Onsager's bound for 67 line charges in an anisotropic harmonic trap

67 classical line charges (or point vortices) move in a plane: 40 of kind A (charge q = 1), 15 of kind B (charge q = 2) and 12 of kind C (charge q = 6). A pair at distance r has the energy −qq′ ln r, and the trap gives each particle q(x² + 4y²)/2. Enclose the lowest energy E₀.

Bounds are rounded outwards (lower ones down, upper ones up). Gaps come from the printed bounds, and shares of the gap are rounded so that they add up.

Onsager's idea is to smear each charge over a disc of radius a. By Newton's theorem that can only lower the repulsions, and it adds the self-energy q²(1/8 − ½ ln a). The result is a charged fluid, whose energy is convex in its density, so it can't lie below the fluid's equilibrium.

The fluid. A uniform ellipse with charge Q = 142 and semi-axes X, Y has the inner field 2Q(x/X, y/Y)/(X + Y). To cancel the trap it needs X(X + Y) = 284 and Y(X + Y) = 71. So (X + Y)² = 355, X = 15.0732 and Y = 3.7683. Its energy is Q²[3/8 − ½ ln((X + Y)/2)] = 20164[3/8 − ¼ ln(355/4)] = −15051.54.

Smearing also raises a particle's trap energy by (5/8)qa². The two costs are least at a² = (2/5)q, when the disc has the fluid's density, and then total q²(3/8 − ½ ln a). The table uses the unrounded a.
kind | a | cost each | cost in all
A | 0.6325 | 0.60407 | 24.16
B | 0.8944 | 1.72314 | 25.85
C | 1.5492 | 5.62078 | 67.45
Subtracting 117.46 gives E₀ ≥ −15169.00.

The best of 300 numerical descents gives −15169.00 ≤ E₀ ≤ −15167.89. Smearing adds 53.20 to each of its second moments Σqx², which the table compares with the fluid's.
axis | fluid's edge | farthest particle | fluid's moment | crystal's | smeared crystal's
x | 15.07 | 14.37 | 8066 | 8012 | 8065
y | 3.77 | 3.26 | 504.1 | 450.9 | 504.1

Overlapping discs account for 12.7% of the gap (uncertified, from unrounded values): 24 AA pairs within 1.26, the closest at 1.03 (1.8%); 25 AB pairs within 1.53, the closest at 1.30 (1.7%); 42 AC pairs within 2.18, the closest at 1.96 (2.7%); 7 BB pairs within 1.79, the closest at 1.59 (0.4%); 18 BC pairs within 2.44, the closest at 2.14 (3.2%) and 7 CC pairs within 3.10, the closest at 2.76 (2.9%). The rest is the smeared crystal's energy above the fluid's. Relative to Σq² = 532, the gap is 0.21%. Other shapes, each at its best size, do no better:
smearing | lower bound | gap
hollow rings | −15194.7 | 5.0%
Gaussian clouds | −15179.3 | 2.1%
discs of one radius, 1.224 | −15197.3 | 5.5%